Anisotropic three-photon Rabi model with a Kerr term: lowest level of a sector

A doublet (σz = ±1, σ₊ = σ₋† = |↑⟩⟨↓|) couples to an untruncated oscillator a. In units of a's quantum,
H = a†a + 0.1σz + 0.02a†²a² + 0.2(a³σ₊ + a†³σ₋) + 0.02(a†³σ₊ + a³σ₋).
Enclose the lowest energy E among the states that H connects to |0,↓⟩ (no quanta).

Bounds are rounded outwards (lower ones down, upper ones up). Gaps, misses and percentage errors come from the printed numbers.

a³σ₊ annihilates |0,↓⟩, and a†³σ₊ and a†³σ₋ alternately generate |0,↓⟩, |3,↑⟩, |6,↓⟩, |9,↑⟩, |12,↓⟩, …. In this chain d(n) = ⟨n|H|n⟩ and β(n) = ⟨n−1|H|n⟩², counting sites from 0.
|6j,↓⟩: d(2j) = 6j − 0.1 + 0.02(6j)(6j−1) = 0.72j² + 5.88j − 0.1, β(2j) = 0.04(6j)(6j−1)(6j−2).
|6j+3,↑⟩: d(2j+1) = (6j+3) + 0.1 + 0.02(6j+3)(6j+2) = 0.72j² + 6.6j + 3.22, β(2j+1) = 0.0004(6j+3)(6j+2)(6j+1).
Thus d = −0.1, 3.22, 6.5, 10.54, 14.54, 19.3, 24.02, 29.5, … and β = 0, 0.0024, 4.8, 0.2016, 52.8, 1.092, 195.84, 3.192, ….

For any weight q > 0, a link can lower the energy by at most qψ(n)² + (β/q)ψ(n−1)², by a completed square. So H ≥ diag R, with R(n) = d(n) − q(n) − β(n+1)/q(n+1) and q(0) = 0. The weights q(2j) = 0.02(6j)(6j−1) and q(2j+1) = 0.0004(6j+3)(6j+2) give
R(2j) = 0.72j² + 5.88j − 0.1 − 0.02(6j)(6j−1) − (6j+1) = −1.1,
R(2j+1) = 0.72j² + 6.6j + 3.22 − 0.0004(6j+3)(6j+2) − 2(6j+4) = 0.7056j² − 5.412j − 4.7824.
So R = −1.1, −4.7824, −1.1, −9.4888, −1.1, … and E ≥ R(9) = −15.1408.

Now keep sites 0 to 18 exact. For the tail, q(2j) = 0.02(6j)(6j−1) and q(2j+1) = 0.00125(6j+3)(6j+2) give
R(2j) = 0.72j² + 5.88j − 0.1 − 0.02(6j)(6j−1) − 0.32(6j+1) = 4.08j − 0.42,
R(2j+1) = 0.72j² + 6.6j + 3.22 − 0.00125(6j+3)(6j+2) − 2(6j+4) = 0.675j² − 5.4375j − 4.7875.
Beyond site 18, R(n) ≥ R(19) = 0.95 ≥ x = −0.1011, so there the pivots of H − x, eliminated inwards by p(n) = d(n) − x − β(n+1)/p(n+1), are at least q(n). From q(19) = 3.99, rounding down:
p(18): 111.2411 − 70.224/3.99 → 93.6411
p(17): 102.2011 − 5952.96/93.6411 → 38.629
p(16): 93.1211 − 49.98/38.629 → 91.8272
p(15): 84.8011 − 4151.04/91.8272 → 39.5961
p(14): 76.4411 − 34.056/39.5961 → 75.581
p(13): 68.8411 − 2755.2/75.581 → 32.3874
p(12): 61.2011 − 21.9336/32.3874 → 60.5238
p(11): 54.3211 − 1713.6/60.5238 → 26.0082
p(10): 47.4011 − 13.0944/26.0082 → 46.8976
p(9): 41.2411 − 974.4/46.8976 → 20.4639
p(8): 35.0411 − 7.02/20.4639 → 34.698
p(7): 29.6011 − 485.76/34.698 → 15.6014
p(6): 24.1211 − 3.192/15.6014 → 23.9165
p(5): 19.4011 − 195.84/23.9165 → 11.2126
p(4): 14.6411 − 1.092/11.2126 → 14.5437
p(3): 10.6411 − 52.8/14.5437 → 7.0106
p(2): 6.6011 − 0.2016/7.0106 → 6.5723
p(1): 3.3211 − 4.8/6.5723 → 2.5907
p(0): 0.0011 − 0.0024/2.5907 → 0.0001
All are positive, so E ≥ −0.1011. The state ψ = (100, −2, 1) has Σψ² = 10005 and Σdψ² = −1000 + 12.88 + 6.5 = −980.62, and the links subtract 2(200√0.0024 + 2√4.8) ≥ 28.3, so ⟨H⟩ ≤ (−980.62 − 28.3)/10005 ≤ −0.1008.

The coupling lowers the level by S = d(0) − E ≈ 9.26e-4. Each row is a separate certificate, whose pivots keep more digits than the worked ones.
last site kept | lower (pivots) | upper (chain cut there) | gap/S | time
1 | −15.8 (tail) | −0.1 | 16955 | 5 ms
3 | −15.8 (tail) | −0.1 | 16955 | 4 ms
6 | −15.8 (tail) | −0.1 | 16955 | 5 ms
10 | −15.1 (tail) | −0.1 | 16199 | 6 ms
14 | −9.78 (tail) | −0.10 | 10454 | 6 ms
18 | −0.1009264357 | −0.1009264356 | 1.1e-7 | 6 ms
(tail): set by the least R further out.

The bound −15.1408 misses by 1624176% of S, of which 93.3% is ⟨R⟩ − R(9) and 6.7% the dropped squares. Uncertified, ⟨a†a⟩ ≈ 0.00131 and ⟨σz⟩ ≈ −0.999.

Second-order perturbation theory about site 0 gives −0.1 − 0.0024/3.32 ≈ −0.100723, which is too high by 22% of S. Fourth order adds (0.0024/3.32²)(0.0024/3.32 − 4.8/6.6) ≈ −0.000158, and the sum, −0.100881, is too high by 4.9% of S. Without the odd links (rotating-wave approximation) the lowest level is the unpaired |0,↓⟩, at −0.1, which is too high by 100% of S.

With the couplings scaled by λ, new round weights, and the miss and S taken from each row's upper bound:
λ | bound from the least R | E | its miss/S
0.25 | −0.1012500 | [−0.1000459, −0.1000458] | 2629%
0.5 | −0.105000 | [−0.100192, −0.100191] | 2518%
1.5 | −166.5 | [−32.7, −32.6] | 412%